Bosons with frustrated hopping on the kagome bilayer at fixed chemical potential: moment bootstrap

Each site of the infinite kagome bilayer (one layer directly above the other) holds any number of bosons, n = b†b. A site has 4 in-plane bonds and 1 interlayer bond.
H = Σ_in-plane (b_i†b_j + h.c.) + ½ Σ_interlayer (b_i†b_j + h.c.) + 15 Σ n_i(n_i − 1) − 42 Σ n_i.
Bound e, the lowest energy per site over all particle numbers.

Bounds and proved ranges are rounded outwards (lower ends down, upper ends up). Gaps come from the rounded bounds.

For a first lower bound, dropping (b_i + b_j)†(b_i + b_j) ≥ 0 from every bond leaves 15n(n − 1) − (93/2)n on each site. For n = 0, 1, 2, … this convex function starts 0, −93/2, −63, −99/2, −6, so e ≥ −63.

Trial states give the upper bounds −54 from mean-field theory, which has n = 2; −54.335 from a product of clusters of 3 sites.

The bootstrap works with the moments of a large periodic lattice's ground state, which stays a ground state when averaged over the space group, complex conjugation and the global phase. Let 1 be a neighbour of site 0 across an in-plane bond and 2 be a neighbour across an interlayer bond, and average over the choices. Then
e = −42⟨n⟩ + 15⟨b†²b²⟩ + 4⟨b₀†b₁⟩ + ½⟨b₀†b₂⟩.
Minimizing this under constraints that the ground state obeys gives a lower bound. For any operators O, the matrix ⟨O†O′⟩ is positive (positivity), and ⟨[H, O]⟩ = 0 (stationarity). As no O can lower the energy, the matrix G(O, O′) = ½⟨O†[H, O′] + O′†[H, O]⟩ is positive too (stability). For example,
G(b, b) = 42⟨n⟩ − 30⟨b†²b²⟩ − 4⟨b₀†b₁⟩ − ½⟨b₀†b₂⟩
G(b†, b†) = −42 + 18⟨n⟩ + 30⟨b†²b²⟩ + 4⟨b₀†b₁⟩ + ½⟨b₀†b₂⟩
G(n, n) = −4⟨b₀†b₁⟩ − ½⟨b₀†b₂⟩
G(b², b²) = 54⟨b†²b²⟩ − 60⟨b†³b³⟩ − 8⟨b₀†²b₀b₁⟩ − ⟨b₀†²b₀b₂⟩
G(b†b², b†b²) = 12⟨b†²b²⟩ − 48⟨b†³b³⟩ − 30⟨b†⁴b⁴⟩ − 8⟨b₀†²b₀b₁⟩ − ⟨b₀†²b₀b₂⟩ − 4⟨b₀†³b₀²b₁⟩ − ½⟨b₀†³b₀²b₂⟩
G(b†², b†²) = −108 + 144⟨n⟩ + 306⟨b†²b²⟩ + 60⟨b†³b³⟩ + 16⟨b₀†b₁⟩ + 2⟨b₀†b₂⟩ + 8⟨b₀†²b₀b₁⟩ + ⟨b₀†²b₀b₂⟩
G(b, b†b²) = 12⟨b†²b²⟩ − 30⟨b†³b³⟩ − 4⟨b₀†²b₀b₁⟩ − ½⟨b₀†²b₀b₂⟩

The first rung is positivity for the operators 1, b₀², b₀³, and b, b† and n on site 0 and its 5 neighbours. Later rungs add stationarity and stability, which grow with the moments in use, and these groups of operators with their adjoints (not counting any that the first rung has):
hops (10 operators): b_i†b_j, n_j on bonds at site 0
far (24 operators): b within two steps
cubics (52 operators): b_i, n_i b_i, n_i b_j, b_i†b_j² on the hops' bonds
pairs (21 operators): b_i², b_i b_j there
quartics (31 operators): b_i†²b_i², b_i†²b_i b_j, n_i n_j there
integers: ⟨O†(n₀ − m)(n₀ − m − 1)O′⟩ is positive, for m = 0…3 and O of degree 2 or less
Each dual certificate is checked in interval arithmetic. Its residual is controlled by a priori bounds ⟨b†ᵏbᵏ⟩ ≤ 2.6, 4.0, 4.4, 2.9, … for k = 1, 2, …, which follow from G(bᵏ, bᵏ) ≥ 0.

Each row keeps the earlier constraints. Where there was a choice, the first column shows the gap that each candidate would leave, and the best was taken. Gaps to −54.335 are relative to the size of the best trial state's hopping energy, which is 0.612.
gap if added | added | moments | largest matrix | e ≥ | gap | seconds (other candidates excluded)
– | first rung | 13 | 7 | −59.005 | 763% | 0.02
– | stationarity and stability | 23 | 7 | −59.005 | 763% | 0.02
hops 216%, far 763%, cubics 467%, pairs 763%, quartics 465%, integers 762% | hops | 122 | 17 | −55.657 | 216% | 0.04
far 215%, cubics 181%, pairs 200%, quartics 127%, integers 216% | quartics | 300 | 48 | −55.112 | 127% | 0.2
far 127%, cubics 114%, pairs 127%, integers 122% | cubics | 804 | 48 | −55.033 | 114% | 1
far 106%, pairs 114%, integers 106% | far | 1121 | 48 | −54.981 | 106% | 3
pairs 106%, integers 96% | integers | 1121 | 48 | −54.923 | 96% | 4
– | pairs | 1121 | 48 | −54.922 | 96% | 4
The last rung has 106 stationarity equations. Its gap is 220% without stability, 181%* without quartics, 122% without cubics, 118% without hops, 106% without integers, 105% without far, 101% without stationarity and still 96% without pairs. An asterisk means that the solver stalled short of the optimum, and the entry is the best that was certified with those constraints or some of them.

Some optimal moments of the first and last rungs follow. They are uncertified, and quantities at an optimum use their unrounded values. Extremizing a moment on the last rung, with the energy held below the best trial state's, proves a range for it. A dash marks a first-rung moment that isn't in e, or a range that wasn't calculated.
moment | first rung | last rung | proved range
⟨n⟩ | 1.98 | 1.99 | 1.88 to 2.06
⟨b†²b²⟩ | 1.95 | 2.04 | 1.82 to 2.29
⟨b₀†b₁⟩ | −0.99 | −0.43 | −0.59 to −0.16
⟨b₀†b₂⟩ | −1.983 | −0.478 | –
⟨n₀n₁⟩ | – | 3.945 | –
⟨b†³b³⟩ | – | 0.187 | –
At the last optimum, G(b, b†b²)² ≤ G(b, b) G(b†b², b†b²) reads 21.7² ≤ 24.3 × 22.1. The bounds leave open whether the density is exactly 2. In all, −54.922 ≤ e ≤ −54.335. Fitted to the last rung's moments, the operator A ≈ b₀ − 1.31n₀b₀ − 0.45 Σ_in-plane b_j − 0.2 Σ_interlayer b_j + 0.19n₀ Σ_in-plane b_j + 0.15n₀ Σ_interlayer b_j − 0.11 Σ_in-plane n_j b_j − 0.21 Σ_interlayer n_j b_j has ⟨A†A⟩ = 0.010 before rounding, against 2.0 for its first term alone, so its square is a nearly tight constraint.

With stationarity, stability, hops, quartics and cubics added, at other chemical potentials:
coefficient of Σ n | e ≥ | trial state's e | ⟨n⟩
−27 | −28.05 | −27.38 | 1.03 to 1.65
−69/2 | −40.49 | −39.38 | 1.52 to 2.06
−99/2 | −70.44 | −69.33 | 1.91 to 2.46
−57 | −87.73 | −85.20 | 2.03 to 2.83